Frustrated array of π junctions on the cross-linked ladder: moment bootstrap

On the infinite cross-linked ladder (two legs, with both diagonals in every square), each site has a phase θ and an integer charge n = −i∂/∂θ. A site has 2 leg bonds, 1 rung bond and 2 diagonal bonds. With θ_ij = θ_i − θ_j,
H = ½ Σ n_i² + (1/3) Σ_leg cos θ_ij + (1/3) Σ_rung cos θ_ij + (1/6) Σ_diagonal cos θ_ij.
Bound the ground-state energy per site, e.

Bounds and proved ranges are rounded outwards (lower ends down, upper ends up). Gaps come from the rounded bounds.

A first lower bound is an uncertainty relation. Let C + iS = −(1/3) Σ_leg exp i(θ − θ_j) − (1/3) exp i(θ − θ_rung) − (1/6) Σ_diagonal exp i(θ − θ_j) around a site, so that C² + S² ≤ 16/9. For A = n − i(1/2)S, A†A ≥ 0 reads n² ≥ ½C − ¼S². A site's energy is at least ½n² − ½C ≥ (1/8)C² − ¼C − 2/9, so e ≥ −25/72.

Trial states give the upper bounds −0.0121 from a mean-field product with |⟨exp iθ⟩| = 0.51; −0.0450 from a product of clusters of 4 sites; −0.0299, −0.0535, −0.0652 and −0.0665 from matrix-product states of bond dimension 2, 4, 8 and 12.

The bootstrap works with the moments of a large periodic lattice's ground state, which stays a ground state when averaged over the space group, complex conjugation, the global phase and (θ, n) → (−θ, −n). Let 1 be a neighbour of site 0 across a leg bond, 2 be a neighbour across a rung bond and 3 be a neighbour across a diagonal bond, with a prime for another such neighbour, and average over the choices. Products are Weyl-ordered. Then
e = ½⟨n²⟩ + (1/3)⟨cos(θ₀ − θ₁)⟩ + (1/6)⟨cos(θ₀ − θ₂)⟩ + (1/6)⟨cos(θ₀ − θ₃)⟩.
Minimizing this under constraints that the ground state obeys gives a lower bound. For any operators O, the matrix ⟨O†O′⟩ is positive (positivity), and ⟨[H, O]⟩ = 0 (stationarity). As no O can lower the energy, the matrix G(O, O′) = ½⟨O†[H, O′] + O′†[H, O]⟩ is positive too (stability). For example,
⟨[H, n₀ exp i(θ₀ − θ₁)]⟩ = 1/6 + (1/6)⟨cos(θ₁ − θ₁′)⟩ + (1/6)⟨cos(θ₁ − θ₂)⟩ + (1/6)⟨cos(θ₁ − θ₃)⟩ − ⟨n₀n₁ cos(θ₀ − θ₁)⟩ + ⟨n₀² cos(θ₀ − θ₁)⟩ − (1/6)⟨cos(2θ₀ − 2θ₁)⟩ − (1/6)⟨cos(2θ₀ − θ₁ − θ₁′)⟩ − (1/6)⟨cos(2θ₀ − θ₁ − θ₂)⟩ − (1/6)⟨cos(2θ₀ − θ₁ − θ₃)⟩ = 0
⟨[H, n₀ exp i(θ₀ − θ₂)]⟩ = 1/6 + (1/3)⟨cos(θ₁ − θ₂)⟩ + (1/6)⟨cos(θ₂ − θ₃)⟩ − ⟨n₀n₂ cos(θ₀ − θ₂)⟩ + ⟨n₀² cos(θ₀ − θ₂)⟩ − (1/6)⟨cos(2θ₀ − 2θ₂)⟩ − (1/3)⟨cos(2θ₀ − θ₁ − θ₂)⟩ − (1/6)⟨cos(2θ₀ − θ₂ − θ₃)⟩ = 0
G(n, n) = −(1/3)⟨cos(θ₀ − θ₁)⟩ − (1/6)⟨cos(θ₀ − θ₂)⟩ − (1/6)⟨cos(θ₀ − θ₃)⟩
G(exp(iθ), exp(iθ)) = 1/2
G(n exp(iθ), n exp(iθ)) = 1/8 + (3/2)⟨n²⟩ − (1/3)⟨cos(θ₀ − θ₁)⟩ − (1/6)⟨cos(θ₀ − θ₂)⟩ − (1/6)⟨cos(θ₀ − θ₃)⟩
G(exp(iθ), n exp(iθ)) = 1/4 + ⟨n²⟩

The first rung is positivity for the operators 1, n₀, and n_j and exp ±iθ_0j for the 5 neighbours j of site 0. Later rungs add stationarity and stability, which grow with the moments in use, and these groups of operators (not counting any that the first rung has):
phases (30 operators): exp iθ within seven steps
far (32 operators): n and exp iθ_ij on bonds with an end within one step
two-step (28 operators): exp iθ_ik for two-step paths ijk that contain site 0
doubles (70 operators): exp 2iθ_ij on bonds at site 0, and exp ±i(θ_ji + θ_jk) for paths ijk that contain site 0
kicks (32 operators): exp iθ_i times 1, n_i, n_j or exp iθ_ij on the same bonds
currents (20 operators): n_i exp ±iθ_ij there
Each dual certificate is checked in interval arithmetic. Its residual is controlled by a priori bounds from ⟨n²⟩ ≤ 1.4, which holds because e is at most the energy of n = 0.

Each row keeps the earlier constraints. Where there was a choice, the first column shows the gap that each candidate would leave, and the best was taken. Gaps to −0.0665 are relative to the best trial state's gain over the state n = 0, which is 0.0665.
gap if added | added | moments | largest matrix | e ≥ | gap | seconds (other candidates excluded)
– | first rung | 20 | 17 | −0.1244 | 87% | 0.01
phases 87%, far 77%, two-step 67%, doubles 43%, kicks 35%, currents 37%, stationarity 87%, stability 87% | kicks | 71 | 32 | −0.0901 | 35% | 0.02
phases 29%, far 34%, two-step 34%, doubles 35%, currents 35%, stationarity 33%, stability 35% | phases | 155 | 56 | −0.0859 | 29% | 0.05
far 29%, two-step 29%, doubles 29%, currents 29%, stationarity 27%, stability 29% | stationarity | 155 | 56 | −0.0845 | 27% | 0.06
far 26%, two-step 27%, doubles 26%, currents 27%, stability 26% | stability | 696 | 56 | −0.0835 | 26% | 0.6
far 25%, two-step 25%, doubles 22%, currents 21% | currents | 696 | 56 | −0.0802 | 21% | 1
far 19%, two-step 17%, doubles 15% | doubles | 1439 | 107 | −0.0764 | 15% | 5
far 14%, two-step 12% | two-step | 1494 | 135 | −0.0745 | 12% | 7
– | far | 1714 | 155 | −0.0743 | 12% | 8
The last rung has 155 stationarity equations. Its gap is 18% without currents, 16% without doubles, 14% without two-step, 13% without stability, 13% without phases, 13% without kicks, 13% without stationarity and still 12% without far.

Some optimal moments of the first and last rungs follow. They are uncertified, and quantities at an optimum use their unrounded values. Extremizing a moment on the last rung, with the energy held below the best trial state's, proves a range for it. A dash marks a first-rung moment that isn't in e, or a range that wasn't calculated.
moment | first rung | last rung | proved range
⟨n²⟩ | 0.12 | 0.13 | 0.08 to 0.20
⟨cos(θ₀ − θ₁)⟩ | −0.47 | −0.35 | −0.44 to −0.22
⟨cos(θ₀ − θ₂)⟩ | −0.09 | −0.12 | −0.34 to 0.15
⟨cos(θ₀ − θ₃)⟩ | −0.071 | −0.029 | –
⟨n₀n₁⟩ | – | −0.051 | –
⟨cos(2θ₀ − 2θ₁)⟩ | – | 0.036 | –
At the last optimum, G(exp(iθ), n exp(iθ))² ≤ G(exp(iθ), exp(iθ)) G(n exp(iθ), n exp(iθ)) reads 0.382² ≤ 0.500 × 0.463. In all, −0.0743 ≤ e ≤ −0.0665. Fitted to the last rung's moments, the operator A ≈ n₀ + 0.32i Σ_leg sin θ_0j + 0.23i Σ_rung sin θ_0j + 0.11i Σ_diagonal sin θ_0j + 0.026i Σ_leg sin 2θ_0j − 0.0037i Σ_rung sin 2θ_0j − 0.0069i Σ_diagonal sin 2θ_0j has ⟨A†A⟩ = 0.0041 before rounding, against 0.13 for its first term alone, so its square is a nearly tight constraint.

With kicks, phases, stationarity, stability and currents added, at other Josephson couplings:
factor | e ≥ | trial state's e | ⟨n²⟩
1/4 | −0.00563 | −0.00534 | 0.0089 to 0.0136
1/2 | −0.0218 | −0.0193 | 0.027 to 0.063
2 | −0.258 | −0.219 | 0.18 to 0.48
4 | −0.711 | −0.667 | 0.42 to 0.71